Bound states of a waveguide junction with three leads

· ↑ · A · ↑
· B C D E F
· · G · H ·
· I J · · ·
← K · · · ·

A to K are unit squares. Each arrow continues its row or column to infinity. With hard walls, bound the eigenvalues λₙ of −∇² below the continuum.

Bounds are rounded outwards (lower ones down, upper ones up). Gaps and binding energies come from the printed numbers.

The leads are 1 wide, so the continuum's edge is π² = 9.869604. Cutting off the leads and separating these pieces, with Neumann conditions on all sides that aren't entirely wall, can only lower any level that lies below the edge:

piece | size | hard on | levels/π²
A | 1×1 | left, right, top | too high: 1 + (1/2)² = 5/4
BCDEF | 5×1 | left, right | (1/5)² + 0 = 1/25; (2/5)² + 0 = 4/25; (3/5)² + 0 = 9/25; (4/5)² + 0 = 16/25; too high: 1 + 0 = 1
G | 1×1 | left, right | too high: 1 + 0 = 1
H | 1×1 | left, right, bottom | too high: 1 + (1/2)² = 5/4
IK | 1×2 | bottom, top | 0 + (1/2)² = 1/4; too high: 0 + 1 = 1
J | 1×1 | right, bottom | (1/2)² + (1/2)² = 1/2; too high: (1/2)² + (3/2)² = 5/2

With six values below 1, at most six levels lie there. Hard walls around BCDEF give 26/25, too high to show binding.

Cut each lead off. A hard wall at the cut raises the levels. A Robin wall with the coefficient κ = √(t − ε), where t is that lead's threshold, can only lower any level that lies below the energy ε. With ε at the edge, finite elements (Lehmann–Goerisch from below, Ritz from above) bracket the count:

lead kept, in widths | Robin levels ≥ | hard levels ≤ | count | time
0 | 6.645, 7.239, 7.553, 8.669, 9.741, 10.68 | 6.997, 8.196, 8.765, 10.28 | 3 to 5 | 0.4 s
1/2 | 6.845, 7.696, 8.086, 9.058, 9.824, 10.46 | 6.894, 7.884, 8.369, 9.647, 10.72 | 4 to 5 | 0.5 s
3/2 | 6.869, 7.782, 8.209, 9.220, 9.840, 10.18 | 6.872, 7.794, 8.232, 9.330, 10.14 | 4 to 5 | 0.6 s

Putting ε at each level gives the lower bounds below, and trial tails that decay at the rate κ give the upper ones. Binding is the edge minus the upper bound.

n | κ | lower | upper | binding/edge | gap/binding
1 | 1.731 | 6.86998 | 6.87043 | 30.4% | 0.015%
2 | 1.442 | 7.78807 | 7.78835 | 21.1% | 0.013%
3 | 1.283 | 8.22027 | 8.22070 | 16.7% | 0.026%
4 | 0.7752 | 9.26834 | 9.26844 | 6.09% | 0.017%
5 | 0.078 | 9.863407 | 9.863500 | 0.062% | 1.5%

So exactly five levels lie below the edge, and the hard walls miss one. The maps give the trial probabilities in percent (uncertified), with the sign of ψ, or ± where both signs matter.

n = 1, with 1% in the leads:
 ·  ·  5  ·  ·
 4 24 33 21  4
 ·  5  ·  3  ·
<1 <1  ·  ·  ·
<1  ·  ·  ·  ·

n = 2, with 5% in the leads:
  ·   ·  <1   ·   ·
−10 −22  ±3 +27 +11
  ·  −8   ·  +5   ·
 −3  −4   ·   ·   ·
 −2   ·   ·   ·   ·

n = 3, with 8% in the leads:
  ·   ·  <1   ·   ·
 −2  −3  −1  +2  +1
  ·  +3   ·  <1   ·
+35 +20   ·   ·   ·
+25   ·   ·   ·   ·

n = 4, with 23% in the leads:
  ·   ·  +7   ·   ·
−16  ±5 +24  ±6 −17
  ·  −1   ·  −1   ·
 <1  <1   ·   ·   ·
 <1   ·   ·   ·   ·

n = 5, with 80% in the leads:
 ·  · <1  ·  ·
−2 ±1 <1 <1 <1
 · +4  · <1  ·
±1 +7  ·  ·  ·
−5  ·  ·  ·  ·